Band minimum with Rashba spin–orbit coupling and a Zeeman term, in a rectangular lattice with plane group p2gg

A spin-½ particle in the infinite plane has H = p² + 0.8 p₁σy − 0.8 p₂σx + 0.2 σz + V, where p₁ and p₂ are the components of −i∇ along ∇x and across it (on the side of ∇y), and

V = −C₁ + 0.4 C₂
C₁ = cos x cos y
C₂ = sin x sin 2y

The coordinates are the phases bᵢ·r of the cell's reciprocal basis, so ∇² = ∂x² + 0.5∂y², with energies in units of ħ²b₁²/2m. Reciprocal vectors G = (h, j) have integer entries, and |G|² = h² + 0.5j². Bound its least energy E₁ over all Bloch vectors.

Bounds are rounded outwards (lower ones down, upper ones up), and squared distances are rounded up. Percentages come from the printed numbers.

Term by term V ≥ −(1×1 + 0.4×1) = −1.4, and subdividing the cell proves V ≥ v = −1.01. First bound E₀, the least energy of p² + V, whose eigenfunction is positive and so fully symmetric.

function | t = p² | mean square
f₁ = 1 | 0 | 1
f₂ = cos x cos y | 1.5 | 1/4
f₃ = cos 2y | 2 | 1/2
f₄ = sin x sin 2y | 3 | 1/4
f₅ = cos 2x | 4 | 1/2
f₆ = sin 2x sin y | 4.5 | 1/4
f₇ = cos 2x cos 2y | 6 | 1/4
f₈ = sin 2x sin 3y | 8.5 | 1/4

C₁f₁ = f₂
C₂f₁ = f₄
Vf₁ = −f₂ + 0.4 f₄
C₁f₂ = (1/4) f₁ + (1/4) f₃ + (1/4) f₅ + (1/4) f₇
C₂f₂ = (1/4) f₆ + (1/4) f₈
Vf₂ = −0.25 f₁ − 0.25 f₃ − 0.25 f₅ + 0.1 f₆ − 0.25 f₇ + 0.1 f₈

Orthogonal to f₁ and f₂, p² + V ≥ t + v ≥ 2 − 1.01 = 0.99. So E = −0.183 is a lower bound if the Schur complement of p² + V − E on f₁ and f₂ is nonnegative. Each other function lowers that by at most the product of its couplings over t + v − E, which leaves [[a, b], [b, c]], with
a = 0.183 − 0.04/2.173 ≥ 0.1645
c = 0.42075 − 0.03125/1.173 − 0.03125/3.173 − 0.0025/3.673 − 0.015625/5.173 − 0.0025/7.673 ≥ 0.3802
b = −0.25
As a > 0 and ac ≥ b², E₀ ≥ −0.183. From above, f₁ + u f₂ has energy (−0.5 u + 0.375 u²)/(1 + 0.25 u²), and u = 0.61 gives E₀ ≤ −0.151. More functions give −0.1719 ≤ E₀ ≤ −0.1718.

Without V the least energy is min [p² − √(0.64 p² + 0.04)] = −0.2225, so E₁ ≥ −1.233. Multiplying the minimizing spinor plane wave by that eigenfunction gives E₁ ≤ E₀ − 0.2225 ≤ −0.394. Completing squares, H = (p₁ + 0.4σy)² + (p₂ − 0.4σx)² − 0.32 + 0.2σz + V. A gauge field, even a matrix one, can't bring the kinetic energy below that of the spinor's modulus, so this diamagnetic inequality gives E₁ ≥ E₀ − 0.32 − 0.2 ≥ −0.692. Or give a share s of p² to the spin terms and the rest to V, and add the two parts' least energies. These rows include the best of s = 0.1, 0.2, …, 0.9:

s | spin part ≥ | lattice part ≥ | E₁ ≥
0.3 | −0.553 | −0.236 | −0.789
0.5 | −0.352 | −0.308 | −0.660
0.7 | −0.273 | −0.429 | −0.702

V's symmetries, with the spin turned to match and time reversed for each reflection, leave 1/4 of the zone, a quadrilateral with corners Γ = (0, 0), Y = (0, 1/2), X = (1/2, 0) and S = (1/2, 1/2). Keep 130 spinor waves, and use H ≥ p² − 0.8 |p| − 1.21 on the rest, with |p| ≥ |G| − max |k|, in a Schur complement at energy 0.4, to get a lower matrix. Cut the domain into cells, and let μ be the lower matrix's least eigenvalue at k, which is at most the lowest band there. For any point c, μ − |k − c|² is concave in k, so its least value at the corners bounds the whole cell. With rounded entries, eight triangles give E₁ ≥ −0.477:

corners | μ there | c | squared distance to c | least difference
Γ, (0, 1/4), (1/4, 1/4) | −0.439, −0.447, −0.451 | (0.13, 0.16) | 0.030, 0.021, 0.019 | −0.470
Γ, (1/4, 0), (1/4, 1/4) | −0.439, −0.450, −0.451 | (0.15, 0.13) | 0.031, 0.019, 0.018 | −0.470
(0, 1/4), Y, (1/4, 1/4) | −0.447, −0.452, −0.451 | (0.12, 0.38) | 0.023, 0.022, 0.026 | −0.477
(1/4, 0), X, (1/4, 1/4) | −0.450, −0.449, −0.451 | (0.37, 0.13) | 0.023, 0.026, 0.022 | −0.475
(1/4, 1/4), Y, (1/4, 1/2) | −0.451, −0.452, −0.448 | (0.12, 0.38) | 0.026, 0.022, 0.025 | −0.477
(1/4, 1/4), (1/4, 1/2), S | −0.451, −0.448, −0.440 | (0.36, 0.36) | 0.019, 0.022, 0.030 | −0.470
(1/4, 1/4), X, (1/2, 1/4) | −0.451, −0.449, −0.445 | (0.37, 0.13) | 0.022, 0.026, 0.025 | −0.475
(1/4, 1/4), (1/2, 1/4), S | −0.451, −0.445, −0.440 | (0.36, 0.35) | 0.018, 0.025, 0.031 | −0.471

Ritz's value at (3/8, 0), found by the bisection below, gives E₁ ≤ −0.45272. The slack is the distance to the best upper bound, as a share of E₀ − E₁ ≈ 0.281. Now bisect the worst cell repeatedly, each half keeping its parent's bound if that is better. Here the corner values and distances aren't rounded.

method | E₁ ≥ | slack | time
diamagnetic | −0.692 | 85% | –
sharing, s = 0.5 | −0.660 | 74% | –
two triangles | −0.534 | 29% | 41 ms
eight triangles | −0.475 | 7.9% | 0.2 s
30 triangles | −0.4575 | 1.7% | 0.9 s
120 triangles | −0.45284 | 0.043% | 3.4 s

So −0.45284 ≤ E₁ ≤ −0.45272. At Γ the band is at least −0.439, so the minimum isn't there. The spin terms gain between 1.26 and 1.27 times what they do without V. At other couplings:

spin–orbit terms times | E₀ − E₁ | without V | a near-best k
0.5 | [0.213, 0.214] | 0.200 | (0, 0)
1 | [0.280, 0.282] | 0.223 | (0.38, 0)
1.5 | [0.541, 0.542] | 0.388 | (0.16, 0)